Certified correlations of a spin-(½, ½, ½, 1) Heisenberg strip with four sites, one triangle and one pentagon per cell

Each cell n ∈ ℤ has spins aₙ, bₙ, cₙ and dₙ of lengths ½, ½, ½ and 1 (ħ = 1), and

H = Σₙ [aₙ·bₙ + aₙ·cₙ + cₙ·bₙ₊₁ + bₙ·dₙ + dₙ·aₙ₊₁ + bₙ·aₙ₊₁].

Bound the mean of O = aₙ·bₙ, averaged over n, in every ground state, and then other correlations.

Bounds are rounded outwards (lower ones down, upper ones up). Widths come from the printed bounds.

The spectrum of O runs from −0.75 to 0.25. A matrix-product state of bond dimension χ = 48 has energy at most U = −2.3596 per cell. A ground state of H is a trial state for H + tΣₙO, so if that operator's energy is at least L(t), then t⟨O⟩ ≥ L(t) − U.

For t = 1, that operator is the sum of the translates of

K = 2 a₂·b₂ + a₂·c₂ + c₁·b₂ + 0.34 b₁·d₁ + 0.66 b₂·d₂ + d₁·a₂ + b₁·a₂.

The lowest sectors of K begin at −2.8314 for total spin ½, −2.719 for 3/2 and −2.517 for 5/2. So ⟨O⟩ ≥ (−2.832 + 2.3596)/1 ≥ −0.473.

For t = −1, take

K = a₂·c₂ + c₁·b₂ + (1/3) b₁·d₁ + (2/3) b₂·d₂ + d₁·a₂ + b₁·a₂.

The lowest sectors of K begin at −(21 + 4√3)/12 ≈ −2.3274 for total spin ½, −(21 + 4√3)/12 ≈ −2.3274 for 3/2 and −(21 + 4√3)/12 ≈ −2.3274 for 5/2. So ⟨O⟩ ≤ (−2.328 + 2.3596)/(−1) ≤ −0.031.

Averaged over translations, any state's density matrix on the consecutive sites d₁, a₂, b₂, c₂, d₂, a₃, b₃, c₃, d₃ (written d₁…d₃) has equal marginals on its first and last five spins. Minimizing the energy over all such matrices, at round values of t picked with hindsight from the optimization below, gives:

t | L(t) | ⟨O⟩
−1 | −2.280 | ≤ −0.079
−0.5 | −2.315 | ≤ −0.089
−0.2 | −2.3653 | ≤ 0.029
0.5 | −2.558 | ≥ −0.397
1 | −2.748 | ≥ −0.389
2 | −3.225 | ≥ −0.433

With t optimized for each side, and shown rounded, the interval closes as follows. A longer cluster gave a lower L(0) and is left out. Each row rests on separate certificates, which are not printed. Widths are fractions of the operator's spectral range.

best cluster tried of each length, by L(0) | L(0) | best t (lower, upper) | ⟨O⟩ | width | time
b₁…c₂ | −2.842 | 3.15, −3.86 | −0.664 to 0.194 | 86% | 0.1 s
b₁…d₂ | −2.469 | 1.09, −0.97 | −0.420 to −0.032 | 39% | 0.2 s
b₁…a₃ | −2.448 | 0.97, −0.98 | −0.409 to −0.064 | 35% | 0.4 s
d₁…d₃ | −2.411 | 0.771, −0.653 | −0.384 to −0.096 | 29% | 1 s

Without any U, d₁…d₃ allows −0.75 to 0.25; with U = −1.49999 (χ = 1), −0.706 to 0.25; with U = −2.073 (χ = 2), −0.571 to 0.146; with U = −2.322 (χ = 4), −0.426 to −0.046; with U = −2.348 (χ = 8), −0.399 to −0.079.

The same method bounds other means. The last two columns, from the density matrix that gives L(0) and from the trial state, are uncertified.

operator | spectral range | proved on d₁…d₃ | width | at L(0) | trial state
aₙ·bₙ | 1 | −0.384 to −0.096 | 29% | −0.247 | −0.256
aₙ·cₙ | 1 | −0.534 to −0.207 | 33% | −0.377 | −0.379
bₙ·dₙ | 1.5 | −0.907 to −0.508 | 27% | −0.740 | −0.753
bₙ·aₙ₊₁ | 1 | −0.040 to 0.242 | 28% | 0.137 | 0.161
bₙ·cₙ | 1 | 0.028 to 0.236 | 21% | 0.169 | 0.176
cₙ·dₙ | 1.5 | −0.692 to −0.092 | 40% | −0.469 | −0.467
dₙ·bₙ₊₁ | 1.5 | 0.104 to 0.468 | 24% | 0.362 | 0.352
dₙ·cₙ₊₁ | 1.5 | 0.109 to 0.485 | 25% | 0.404 | 0.378
aₙ·aₙ₊₁ | 1 | −0.256 to 0.036 | 29% | −0.107 | −0.111

These averages over n have consequences. The spins bₙ and dₙ are entangled for at least some n, as −0.508 < −0.5, the limit for separable states. The signs of ⟨bₙ·aₙ₊₁⟩ and ⟨aₙ·aₙ₊₁⟩ stay open.